Five strictly correlated electrons in a harmonic wire

On a continuous line, ρ is the density of oscillator levels of unit length, occupied by 2 in n = 0, 2 in n = 1 and 1 in n = 2. Pairs at distance d repel with w = 1/(d + 1). V is the least mean repulsion of any plan, a joint distribution of the five positions with density ρ.

Bounds on the repulsion are rounded outwards (lower ones down, upper ones up), but the terms of a sum to the nearest. Gaps come from the printed numbers.

Let N(x) be the mean number to the left of x. For falling, convex w, Seidl's plan is optimal (Colombo, De Pascale and Di Marino): draw t uniformly from (0, 1), and put the electrons where N(x) = t, t + 1, t + 2, t + 3 and t + 4. It keeps the count in every interval as steady as whole numbers allow. Here the electrons' territories meet at x = −1.09, −0.36, 0.36 and 1.09.

To bound its energy, cut t into K equal slices. Since w is convex, a pair's mean repulsion in a slice is at least w at its mean distance (Jensen), and at most the chord of w there, drawn across all distances that the positions' ranges allow (w at the least, if they are unbounded). For K = 5, with the chords from unrounded positions:
t | ranges of the positions | mean positions | repulsion ≥ | ≤
0 to 0.2 | −∞ to −1.89, −1.09 to −0.94, −0.36 to −0.21, 0.36 to 0.50, 1.09 to 1.24 | −2.191, −1.015, −0.285, 0.429, 1.166 | 0.4596 + 0.3441 + 0.2762 + 0.2295 + 0.5780 + 0.4092 + 0.3144 + 0.5834 + 0.4080 + 0.5757 ≥ 4.178 | 4.394
0.2 to 0.4 | −1.89 to −1.61, −0.94 to −0.79, −0.21 to −0.07, 0.50 to 0.65, 1.24 to 1.41 | −1.742, −0.867, −0.142, 0.575, 1.328 | 0.5333 + 0.3846 + 0.3015 + 0.2457 + 0.5797 + 0.4095 + 0.3130 + 0.5824 + 0.4049 + 0.5705 ≥ 4.325 | 4.354
0.4 to 0.6 | −1.61 to −1.41, −0.79 to −0.65, −0.07 to 0.07, 0.65 to 0.79, 1.41 to 1.61 | −1.5101, −0.7211, 0.0000, 0.7211, 1.5101 | 0.55897 + 0.39839 + 0.30948 + 0.24874 + 0.58102 + 0.40947 + 0.30948 + 0.58102 + 0.39839 + 0.55897 ≥ 4.353 | 4.381
0.6 to 0.8 | −1.41 to −1.24, −0.65 to −0.50, 0.07 to 0.21, 0.79 to 0.94, 1.61 to 1.89 | −1.328, −0.575, 0.142, 0.867, 1.742 | 0.5705 + 0.4049 + 0.3130 + 0.2457 + 0.5824 + 0.4095 + 0.3015 + 0.5797 + 0.3846 + 0.5333 ≥ 4.325 | 4.354
0.8 to 1 | −1.24 to −1.09, −0.50 to −0.36, 0.21 to 0.36, 0.94 to 1.09, 1.89 to ∞ | −1.166, −0.429, 0.285, 1.015, 2.191 | 0.5757 + 0.4080 + 0.3144 + 0.2295 + 0.5834 + 0.4092 + 0.2762 + 0.5780 + 0.3441 + 0.4596 ≥ 4.178 | 4.394

Averaging over the slices, with the last upper bound standing for V in gap/V:
K | V ≥ | V ≤ | gap/V | time
1 | 4.26 | 6.15 | 44% | 0.02 s
2 | 4.26 | 4.77 | 12% | 0.03 s
5 | 4.2718 | 4.3754 | 2.4% | 0.07 s
20 | 4.2747 | 4.2871 | 0.29% | 0.2 s
100 | 4.27524 | 4.27666 | 0.033% | 1 s
500 | 4.275298 | 4.275495 | 0.0046% | 5 s

The dual certificate is the Kantorovich potential u, whose slope at x is the leftward force from the other electrons when one is at x. With u(−∞) = 0, uncertified and from unrounded positions:
x | ρ | N(x) | the others | u′ | u
−2.5 | 0.10 | 0.025 | −1.1, −0.3, 0.4, 1.1 | 0.38 | 1.21
−2 | 0.44 | 0.146 | −1.0, −0.3, 0.5, 1.2 | 0.52 | 1.43
−1.5 | 1.0 | 0.508 | −0.7, 0.0, 0.7, 1.5 | 0.63 | 1.72
−1 | 1.3 | 1.120 | −2.1, −0.3, 0.4, 1.2 | 0.37 | 2.03
−0.5 | 1.4 | 1.803 | −1.2, 0.2, 0.9, 1.9 | 0.26 | 2.17
0 | 1.4 | 2.500 | −1.5, −0.7, 0.7, 1.5 | 0.00 | 2.22
0.5 | 1.4 | 3.197 | −1.9, −0.9, −0.2, 1.2 | −0.26 | 2.17
1 | 1.3 | 3.880 | −1.2, −0.4, 0.3, 2.1 | −0.37 | 2.03
1.5 | 1.0 | 4.492 | −1.5, −0.7, 0.0, 0.7 | −0.63 | 1.72
2 | 0.44 | 4.854 | −1.2, −0.5, 0.3, 1.0 | −0.52 | 1.43
2.5 | 0.10 | 4.975 | −1.1, −0.4, 0.3, 1.1 | −0.38 | 1.21